Saturation field of competing exchange on the bilayer triakis triangular lattice, J = (1, −1, 0.5, 0.6)

Spins 1/2 sit on the infinite bilayer triakis triangular lattice. Its 2D cell has six sites (A1, A2, B1 to B4), and A1(1,0) is A1 shifted by (1,0) cells. Each cell's 21 bonds form four symmetry classes:
class 1, J₁ = 1: A1–A1(1,0), A1–A1(0,1), A1–A1(1,−1), A2–A2(1,0), A2–A2(0,1), A2–A2(1,−1) (in a layer, making separate nets)
class 2, J₂ = −1: A1–B1, A1–B1(0,−1), A1–B1(1,−1), A1–B3, A1–B3(−1,0), A1–B3(0,−1), A2–B2, A2–B2(0,−1), A2–B2(1,−1), A2–B4, A2–B4(−1,0), A2–B4(0,−1) (in a layer, making separate nets)
class 3, J₃ = 0.5: A1–A2 (rungs, making dimers)
class 4, J₄ = 0.6: B1–B2, B3–B4 (rungs, making dimers)
H = Σ J Sᵢ·Sⱼ − h Σ Sᶻᵢ counts each bond once, with ħ = 1. Bound h*, the least h at which the fully polarized state is a ground state.

Bounds are rounded outwards (lower ones down, upper ones up), and a tiny safety margin can shift even round values. Gaps come from the printed bounds.

Let p₁, p₂, p₃, p₄ average the singlet projector Π = 1/4 − S·S by class, and n average ν = 1/2 − Sᶻ. A cell's energy exceeds the polarized state's by −6p₁ + 12p₂ − 0.5 p₃ − 1.2 p₄ + 6hn. Since 0 ≤ Πᵢⱼ ≤ νᵢ + νⱼ, and the antiferromagnetic couplings sum to 6.5 at A1 and 0.6 at B1, h* ≤ 6.5.

Give a magnon, or one flipped spin, the amplitudes u = −5, 5, 1, −1, −1, 1 on A1, A2, B1, B2, B3, B4, changing sign with each step along the second axis. A bond's Π is then (Δu)²/2, and by class Σ(Δu)² is 4 × 10² = 400, 8 × 4² + 4 × 6² = 272, 100 and 2 × 2² = 8. So h* ≥ (400 − 272 + 0.5 × 100 + 0.6 × 8)/(2 × 54) = 457/270 > 1.692.

This optimized state lies below the polarized one for h under its entry, by interval arithmetic.
state | h* ≥
one magnon, with Bloch phases (120°, −120°) per cell | 2.000
A search for compact bound states of two, three or four magnons found none that beats one magnon.

Spread the coefficients of −6p₁ + 12p₂ − 0.5 p₃ − 1.2 p₄ + 6hn over a cluster to make an operator W, perhaps with added terms whose weights cancel over equivalent places. If W ≥ 0, then summing its symmetry copies shows that no state lies below the polarized one, so h* ≤ h. Here is one of 6 clusters tried with tuned weights, the best trade-off of bound and simplicity in its size range:
I, B1 with its four neighbours and one further site: B1, A1, B2, A1(0,1), A1(−1,1), A2
The table has the best h at which a search by Newton's method certified each, to 0.001, with the number of free weights in brackets.
cluster | sites | equal weights | tuned weights | added pair terms | added three-site terms | gap relative to 2.000 | seconds
I | 6 | 3.379 | 2.001 (6) | 2.001 (16) | 2.001 (41) | 0.050% | 0.7

At h = 2.01, number the sites of I from 1 to 6 and share out these weights evenly:
Π, class 1, total −6: −4 over 2–4, 2–5; −2 over 4–5
Π, class 2, total 12: 4 over 1–2; 8 over 1–4, 1–5; 0 over 3–6
Π, class 3, total −0.5: −0.5 over 2–6
Π, class 4, total −1.2: −1.2 over 1–3
ν, A sites, total 4.02: 1.5 over 2; 2.02 over 4, 5; 0.5 over 6
ν, B sites, total 8.04: 3.84 over 1; 4.2 over 3
With 1 to 6 flipped spins, W's lowest levels are 0.0020, 0.23, 2.3, 4.4, 7.2, 12. Interval Cholesky factorization proves W ≥ 0.0019 outside the polarized state, where it vanishes, so h* ≤ 2.01. The table's 2.001 comes from a separate certificate at that h, with the weights tuned to seven decimals.

The best upper bound is the table's entry for I with tuned weights, whose certificate isn't printed. So 2.000 ≤ h* ≤ 2.001. The two sides are only 0.001 apart.